Local-energy lower bounds in the ¹S sector of the two-electron ion with Z = 1.2

Two electrons move in continuous space around a fixed nucleus of charge 1.2. In atomic units,
H = p₁²/2 + p₂²/2 − 1.2/r₁ − 1.2/r₂ + 1/r₁₂.
The ¹S sector has L = 0, even parity and symmetry in the positions of 1 and 2. Its continuum starts at E∞ = −0.72, the 1s energy of the one-electron ion. Bound the bottom E₁ of its spectrum from below without knowing any higher level, with gaps relative to the binding energy B = E∞ − E₁.

Bounds and the final range are rounded outwards (lower ends down, upper ends up). Gaps come from the printed numbers.

Barta's inequality. Take φ = exp(−S), which needn't be normalizable. Writing ψ = φf gives ⟨H⟩ = ∫ |φ|² Σᵢ|∇ᵢf|²/(2mᵢ) + ⟨Hφ/φ⟩, so E₁ is at least the infimum of the local energy Hφ/φ = V + Σᵢ(ΔᵢS − |∇ᵢS|²)/(2mᵢ). The poles of the potential V cancel if S's slope in each distance is exactly that pair's reduced mass times its attraction, here 1 × 1.2 and −0.5 × 1. That gives S₀ = 1.2r₁ + 1.2r₂ − 0.5r₁₂ and, with θᵢ the angle at particle i,
Hφ/φ = −1.69 + 0.6 cos θ₁ + 0.6 cos θ₂.
This is least on a straight line, since a stationary triangle would need all three cosines' coefficients to share a strict sign. With particle 1, 2 or 3 in the middle it is −1.69, −1.69 or −0.49, so E₁ ≥ −1.69. Dropping the repulsion gives −1.44, which is better. From above, 154 Hylleraas terms give E₁ ≤ −0.84227, which sets the scale B ≈ 0.1223.

Cubic corrections. Take S = S₀ + P/(ℓ² + r₁² + r₂²) with ℓ = 2, where the cubic P leaves those slopes unchanged wherever two particles meet. Hφ/φ is concave in P, so the best P solves a convex problem. Its terms were dropped one at a time, always the one least missed on a sample of triangles. The table admits them in the reverse order, and gives the best bound so far:
term added | E₁ ≥ | gap/B
(r₁ + r₂)(r₁r₂ − r₁₂²) | −1.69 | 6.9
r₁₂² | −1.435 | 4.8
(r₁³ + r₂³) | −1.207 | 3.0
r₁₂³ | −1.203 | 2.9
[r₁r₂(r₁ + r₂ − r₁₂) + r₁₂(r₁² + r₂²)/2] | −1.096 | 2.1
(r₁² + r₂²) | −1.062 | 1.8
With all the terms, ℓ = 0.3 gives −1.184, ℓ = 0.8 gives −1.124, ℓ = 4 gives −1.091 and ℓ = 10 gives −1.255.

Certificates. Clearing denominators turns Hφ/φ − E into a polynomial of degree 11, and its Bernstein coefficients are checked to be nonnegative on boxes of size and shape that cover all triangles, however large. With P's coefficients rounded, which can cost a little,
P = 0.4r₁₂² − 0.22(r₁ + r₂)(r₁r₂ − r₁₂²) proves E₁ ≥ −1.44;
P = 0.49r₁₂² − 0.33(r₁³ + r₂³) − 0.11(r₁ + r₂)(r₁r₂ − r₁₂²) proves E₁ ≥ −1.212;
P = 0.625(r₁² + r₂²) + 0.261r₁₂² − 0.633(r₁³ + r₂³) − 0.205r₁₂³ − 0.362(r₁ + r₂)(r₁r₂ − r₁₂²) + 0.396[r₁r₂(r₁ + r₂ − r₁₂) + r₁₂(r₁² + r₂²)/2] proves E₁ ≥ −1.063. On a few triangles, the local energy of S₀ compares as follows with that for the last P, whose three parts use the unrounded slopes:
r₁, r₂, r₁₂ | Hφ/φ for S₀ | S's three slopes | V | terms linear in S | quadratic term | Hφ/φ
0.7, 1.4, 0.7 | −1.69 | 1.20, 0.955, −0.310 | −1.143 | 1.473 | −1.355 | −1.025
0.7, 1.4, 1.4 | −1.02 | 1.22, 0.995, −0.229 | −1.86 | 1.96 | −1.02 | −0.92
0.7, 3.5, 2.8 | −1.69 | 1.24, 0.568, −0.0994 | −1.70 | 1.84 | −1.01 | −0.87
1.4, 2.1, 2.8 | −0.75 | 1.13, 0.845, −0.130 | −1.071 | 0.865 | −0.810 | −1.016
1.4, 7, 7 | −1.04 | 1.29, 0.513, −0.0943 | −0.89 | 0.96 | −0.92 | −0.85
2.8, 3.5, 0.7 | −1.69 | 1.01, 0.773, −0.361 | 0.66 | −0.43 | −1.03 | −0.80

What holds the cubic bound down at ℓ = 2. The dual optimum (uncertified) is a distribution over the triangles where Hφ/φ is least, here with r₁ ≤ r₂. Each row merges nearby triangles and shows the heaviest:
weight | r₁, r₂, r₁₂
56% | 1.55, 1.55, 2.62
20% | infinitely large, as 1.00 : 1.00 : ≈ 0 (flat)
12% | ≈ 0, 1.50, 1.50 (flat)
9% | 0.665, 0.871, 0.206 (flat)
3% | infinitely large, as ≈ 0 : 1.00 : 1.00 (flat)
< 1% | all others

Higher degrees. Take S = S₀ + P/(ℓ² + r₁² + r₂²)ⁿ, with P of degree 2n + 1 and ℓ from a coarse scan:
n | coefficients | ℓ | E₁ ≥ | gap/B | seconds
1 | 6 | 2 | −1.062 | 1.8 | 0.9
2 | 23 | 2 | −0.8855 | 0.35 | 5
3 | 55 | 2 | −0.85112 | 0.072 | 20
4 | 106 | 2 | −0.84411 | 0.015 | 60
So −0.84411 ≤ E₁ ≤ −0.84227. The binding energy lies between 0.12227 and 0.12411.